Ground state of 17 particles with the Coulomb repulsion 1/r in a 2D quartic trap

17 identical classical particles move in 2 dimensions, each with the energy U = ρ⁴/4 at distance ρ from the centre. Each of the 136 pairs adds v = 1/r, with r the straight-line distance. Enclose the lowest energy E₀ over all configurations.

Bounds, including the cost of any other n, are rounded outwards (lower ones down, upper ones up). Gaps come from the printed bounds.

The tangent in r² at r = 2.05 gives v ≥ 0.7317 − 0.058038r² (rounded outwards). As Σ_pairs r² ≤ 17 Σρ², each particle is left with U − 0.986646ρ² ≥ −0.97348, and E₀ ≥ 82.9. A regular 17-gon at ρ = 1.52 has the distances 0.559, 1.098, 1.6, 2.048, 2.426, 2.721, 2.924, 3.027. Unrounded, they give v = 1.790, 0.9106, 0.6249, 0.4883, 0.4122, 0.3675, 0.3420, 0.3304, with U = 1.33449, so E₀ ≤ 112.21.

The best of 600 numerical descents (one mirror line), with its particles grouped by ρ, and with distances and energies from the unrounded positions:
particles | ρ | azimuths φ (°) | nearest r | ΣU | Σv within
5 | 0.81 to 0.82 | 36 108 180 252 324 | 0.84 to 0.86 | 0.5546 | 8.4325
12 | 1.58 to 1.65 | 0 30 60 90 120 150 180 210 240 270 300 330 | 0.81 to 0.84 | 20.7123 | 36.8964
Pairs between rows add 39.7387. The total, verified and rounded up, gives E₀ ≤ 106.335.

Let K(x, x′) = Σ_m K_m(ρ, ρ′) cos m(φ − φ′). If each K_m is a positive semidefinite form in a few functions of ρ, then Σ_ij K, with i = j included, is a sum of squares. Subtracting it and sharing the one-body terms among the pairs gives E₀ ≥ 136 min [v − 2K(x, x′) + W(x) + W(x′)] with W = [U − K(x, x)]/16. With functions adapted to the trial configuration above, a semidefinite program picks K at sampled positions, and the minimum is then bounded rigorously on small cells, and far out by the growth of U. Its dual, the relaxed optimum, is a pair distribution that no configuration need have. The table gives its (uncertified) particle count and mean ρ in zones cut midway between the rows above. Gaps are relative to 17a|v′(a)| = 20.5, with a = 0.831 the median nearest distance.
functions for m = 0, 1, … | relaxed optimum | lower bound | gap | seconds
3 2 1 1 | 0.92 at 0.43, 16.08 at 1.49 | 98.49 | 38% | 5.5
4 2 2 2 1 1 | 1.93 at 0.53, 15.07 at 1.5 | 102.69 | 18% | 7.3
5 4 3 3 2 2 1 1 1 1 | 3.65 at 0.71, 13.35 at 1.57 | 105.813 | 2.5% | 6.6
7 5 5 4 4 4 3 3 2 2 2 1 1 1 | 4.82 at 0.8, 12.18 at 1.62 | 106.306 | 0.14% | 18
9 8 7 7 6 6 5 5 4 4 4 3 3 2 2 2 1 1 1 | 4.92 at 0.81, 12.08 at 1.62 | 106.320 | 0.073% | 25

A harmonic costs nothing on a thin ring where its own sum vanishes. On the trial's largest row, the unrounded angles give Σ_ij cos m(φ − φ′) = 0, 0.0003, 2×10⁻⁶, 2×10⁻⁷, 0.05, 0, 0.11, 1×10⁻⁶, 1×10⁻⁷, 0.01, 2×10⁻⁷, 143.35, 6×10⁻⁸, 0.02 for m = 1 to 14. Most of the best kernel's gap of 0.015 is lost in passing from sampled positions to whole cells.

The number n of particles with ρ < 1.1875 is 5 in the trial and 4.92 in the best kernel's relaxed optimum. Once n is fixed, pairs with two, one or no particles there can have separate minima. For n = 5 a new kernel gives 10 × 0.791511 + 60 × 0.782442 + 66 × 0.779705 ≥ 106.322. One more kernel is made for n = 0 to 4 together and one for n = 6 to 17 together (83 s in all), and each n takes the best bound from any kernel, the earlier ones included:
n | E, at least
0 to 2 | 106.734
3 | 106.577
4 | 106.406
5 | 106.322
6 | 106.492
7 | 106.689
8 to 17 | 106.877
Every ground state thus has n = 5, and any other n costs at least 0.071 more. In all, 106.322 ≤ E₀ ≤ 106.335, a gap of 0.063% against the tangent's 114%.